Bounds from closed walks for the Hubbard model on a two-dimensional net with 14-rings and six sites per cell at n = 1

Spin-½ electrons move on an infinite two-dimensional lattice with sites A, B, C, D, E and F in each cell. Each cell's bonds, with the far end's cell offset in brackets, are of three types:
  α: B–E, with t = 1
  β: D–E, B–A(0,1), with t = 1
  γ: A–C, C–D, D–F, A–F(1,0), with t = 0.5
Coordination numbers are 3 for A and D, and 2 for B, C, E and F.

  H = −Σ_bonds t T_ij + Σ_sites U d_i,

with T_ij = Σ_σ (c†_iσ c_jσ + h.c.), n_i = n_i↑ + n_i↓ and d_i = n_i↑ n_i↓. Here U = 5. There is n = 1 electron per site, and e is the ground-state energy per site. What do closed walks prove about e and ⟨d⟩?

Bounds are rounded outwards (lower ones down, upper ones up). Gaps come from the printed bounds, as does the percentage after “at least”, which is rounded down.

The Langer–Mattis bound. The lattice is bipartite, so averaging over particle–hole conjugation makes every ⟨n_iσ⟩ = ½. Then b_iσ = (2n_i,−σ − 1)c_iσ has {b, b†} = 1 and ⟨{c, b†}⟩ = 0, so c and b obey Pauli's principle as two orbitals would. Since d = (c†b + b†c)/4 + n_σ/2, H is quadratic in them apart from U/4 per site, and a level ε of the hopping matrix gives the block [[ε, 0.625], [0.625, 0]] for each spin. Filling the negative levels gives
  e ≥ 1.25 − avg √(ε² + 1.5625),
where avg is the mean over that matrix's spectrum. The Fermi sea in a staggered magnetic field ±Δ has ⟨d_i⟩ = ¼ − m_i², m_i being its staggered shift of ⟨n_i↑⟩. With |U|m² ≥ 2Δm − Δ²/|U|,
  e ≤ 1.25 + Δ²/5 − avg √(ε² + Δ²).

At wave vector k the levels solve ε⁶ − 4ε⁴ + (3.125 − 0.125 cos k₁)ε² + (0.5 cos k₂ + 0.5 cos(k₁ + k₂))ε − 0.125 + 0.125 cos k₁ = 0. Let w count the walks of j steps to each site, weighted by the product of their t. Then Σw², averaged over the start, is M_2j = avg ε^2j.
  From A (and likewise D), by j:
    1: 1 on B(0,−1); 0.5 on C, F(1,0). Σw² = 1.5.
    2: 1.5 on A; 1 on E(0,−1); 0.25 on D, D(1,0). Σw² = 3.375.
    3: 2.5 on B(0,−1); 1 on D(0,−1); 0.875 on C, F(1,0); 0.25 on E, E(1,0); 0.125 on F, C(1,0). Σw² = 8.9375.
    4: 3.5 on E(0,−1); 3.375 on A; 0.75 on D, D(1,0); 0.5 on C(0,−1), F(0,−1); 0.25 on B, B(1,0); 0.0625 on A(−1,0), A(1,0). Σw² = 3251/128.
    5: 6.875 on B(0,−1); 4 on D(0,−1); 2.0625 on C, F(1,0); 1 on E, E(1,0); 0.40625 on F, C(1,0); 0.25 on A(−1,−1), A(0,−1), A(0,1), A(1,1); 0.0625 on B(−1,−1), B(1,−1); 0.03125 on C(−1,0), F(2,0). Σw² = 19037/256.
  From B (and likewise E), by j:
    1: 1 on E, A(0,1). Σw² = 2.
    2: 2 on B; 1 on D; 0.5 on C(0,1), F(1,1). Σw² = 5.5.
    3: 3 on E; 2.5 on A(0,1); 0.5 on C, F; 0.25 on D(0,1), D(1,1). Σw² = 15.875.
    4: 5.5 on B; 3.5 on D; 1.375 on C(0,1), F(1,1); 0.25 on A(−1,0), A, E(0,1), E(1,1); 0.125 on F(0,1), C(1,1). Σw² = 46.5625.
    5: 9 on E; 6.875 on A(0,1); 1.875 on C, F; 1 on D(0,1), D(1,1); 0.25 on B(−1,−1), B(0,−1), B(0,1), B(1,1); 0.125 on C(−1,0), F(1,0); 0.0625 on A(−1,1), A(1,1). Σw² = 17611/128.
  From C (and likewise F), by j:
    1: 0.5 on A, D. Σw² = 0.5.
    2: 0.5 on B(0,−1), C, E; 0.25 on F, F(1,0). Σw² = 0.875.
    3: 0.875 on A, D; 0.5 on E(0,−1), B; 0.125 on A(−1,0), D(1,0). Σw² = 2.0625.
    4: 1.375 on B(0,−1), E; 0.875 on C; 0.5 on D(0,−1), F, A(0,1), F(1,0); 0.125 on B(−1,−1), E(1,0); 0.0625 on C(−1,0), C(1,0). Σw² = 715/128.
    5: 2.0625 on A, D; 1.875 on E(0,−1), B; 0.40625 on A(−1,0), D(1,0); 0.25 on C(0,−1), F(0,−1), C(0,1), F(1,1); 0.125 on E(−1,−1), B(1,0); 0.03125 on D(−1,0), A(1,0). Σw² = 4135/256.
Carried on to j = 6, this gives M_2 = (2 × 1.5 + 2 × 2 + 2 × 0.5)/6 = 4/3, M_4 = (2 × 3.375 + 2 × 5.5 + 2 × 0.875)/6 = 3.25, M_6 = (2 × 8.9375 + 2 × 15.875 + 2 × 2.0625)/6 = 215/24, M_8 = (2 × 3251/128 + 2 × 46.5625 + 2 × 715/128)/6 = 4963/192, M_10 = 29197/384 and M_12 ≈ 225.71. Numbers marked ≈ are rounded from exact fractions, which the later steps use.

In x = ε², the square root has negative even derivatives and positive odd ones. So Gauss's quadrature overestimates its mean, and Radau's, with an extra node at x = 0, underestimates it.
  One Gauss node, at M_2: e ≥ 1.25 − √(4/3 + 1.5625) ≥ −0.4518.
  One Radau node, at M_4/M_2 = 2.4375 with weight M_2²/M_4 = 64/117, and Δ = 2.3: 1.25 + 1.058 − (53/117) × 2.3 − (64/117)√(2.4375 + 5.29) gives e ≤ −0.2544.
More nodes are zeros of the orthogonal polynomials P_(j+1) = εP_j − a_j P_(j−1), with a_j = 4/3, 53/48, 597/848, 7703/10547, ≈0.40582, ≈0.93527. An equation with ≈ has rounded coefficients, and the nodes solve the exact one. Each sum is of weight × square root, and its bound is certified from unrounded values.
  Gauss, to M_6: 212x² − 666x + 199 = 0 at 0.33439 and 2.80712; 0.59602 × 1.37728 + 0.40398 × 2.09036 ≈ 1.66535, so e ≥ −0.4154.
  Radau, to M_8, Δ = 2.3: 3184x² − 12328x + 8657 = 0 at 0.92157 and 2.95028; 0.29660 × 2.30000 + 0.36570 × 2.49230 + 0.33770 × 2.87059 ≈ 2.56301, so e ≤ −0.2550.
  Gauss, to M_10: 123248x³ − 527216x² + 492229x − 46950 = 0 at 0.10743, 1.18960 and 2.98065; 0.39734 × 1.29226 + 0.28233 × 1.65895 + 0.32033 × 2.13147 ≈ 1.66461, so e ≥ −0.4147.
  Radau, to M_12, Δ = 2.3: x³ − 5.213x² + 7.615x − 2.9239 ≈ 0 at 0.60641, 1.60796 and 2.99859; 0.25796 × 2.30000 + 0.28623 × 2.42825 + 0.14888 × 2.62640 + 0.30693 × 2.87899 ≈ 2.56301, so e ≤ −0.2550.
Walks of 16, 24 or 32 steps give −0.4146 ≤ e ≤ −0.2550, in <0.1 s. By Radau's rule the lower formula is at most −0.4145.

Anderson's bound instead spreads one cell of H − μN over equivalent terms of an operator h on the sites B00 C00 D00 E00 F00 A01, numbered from 1, and takes its lowest level over all particle numbers. Sites are named by position, so B10 is site B of cell (1,0). The best weights, at μ = 2.5, round to
  h = −T_14 − 0.39 T_16 − 1.61 T_34 − 2(T_23 + T_35)/2 + 10.15 d_3 − 0.15 d_6 + 3.68 d_1 + 6.32 d_4 + 10(d_2 + d_5)/2 − 5.07 n_3 + 0.07 n_6 − 1.84 n_1 − 3.16 n_4 − 5(n_2 + n_5)/2.
With 0, 1, 2, … electrons the lowest levels are about 0.00, −6.43, −10.64, −13.21, −15.43, −17.125, −17.131, −17.135, −15.44, −13.22, −10.65, −6.44, 0.00. The proved minimum gives e ≥ [−17.1349 + 2.5 × 6]/6 ≥ −0.3559. A separate certificate, not shown, has less rounded coefficients, and its own minimum over all particle numbers gives −0.3553.
Below, U varies, and the best bounds' gap is relative to |upper bound|.
U | Langer–Mattis | cluster | upper bound | gap
1.25 | −0.7461 | −0.7542 | −0.6707 | 11%
2.5 | −0.5980 | −0.5715 | −0.4546 | 26%
5 | −0.4146 | −0.3553 | −0.2550 | 39%
10 | −0.2452 | −0.1914 | −0.1317 | 45%
20 | −0.1303 | −0.0977 | −0.0664 | 47%
The cluster is better at U = 2.5, 5, 10 and 20. At large U the two formulas tend to −(8/3)/|U| and −(4/3)/|U|.

At U = 5, a matrix-product state of bond dimension 120 on independent strips improves the upper bound to −0.3184, so at least 39% of the gap between the two 32-step bounds lies on the upper side. Thus −0.3553 ≤ e ≤ −0.3184. The lower bound comes from the separate certificate for the cluster. Since e is concave in U with slope ⟨d⟩, the chord to U = 10 gives ⟨d⟩ ≥ (−0.1914 + 0.3184)/5 ≥ 0.025, and that to U = 2.5 gives ⟨d⟩ ≤ (−0.3184 + 0.5715)/2.5 ≤ 0.102. Uncertified, the lower formula's slope is 0.054, and the best trial state has 0.051.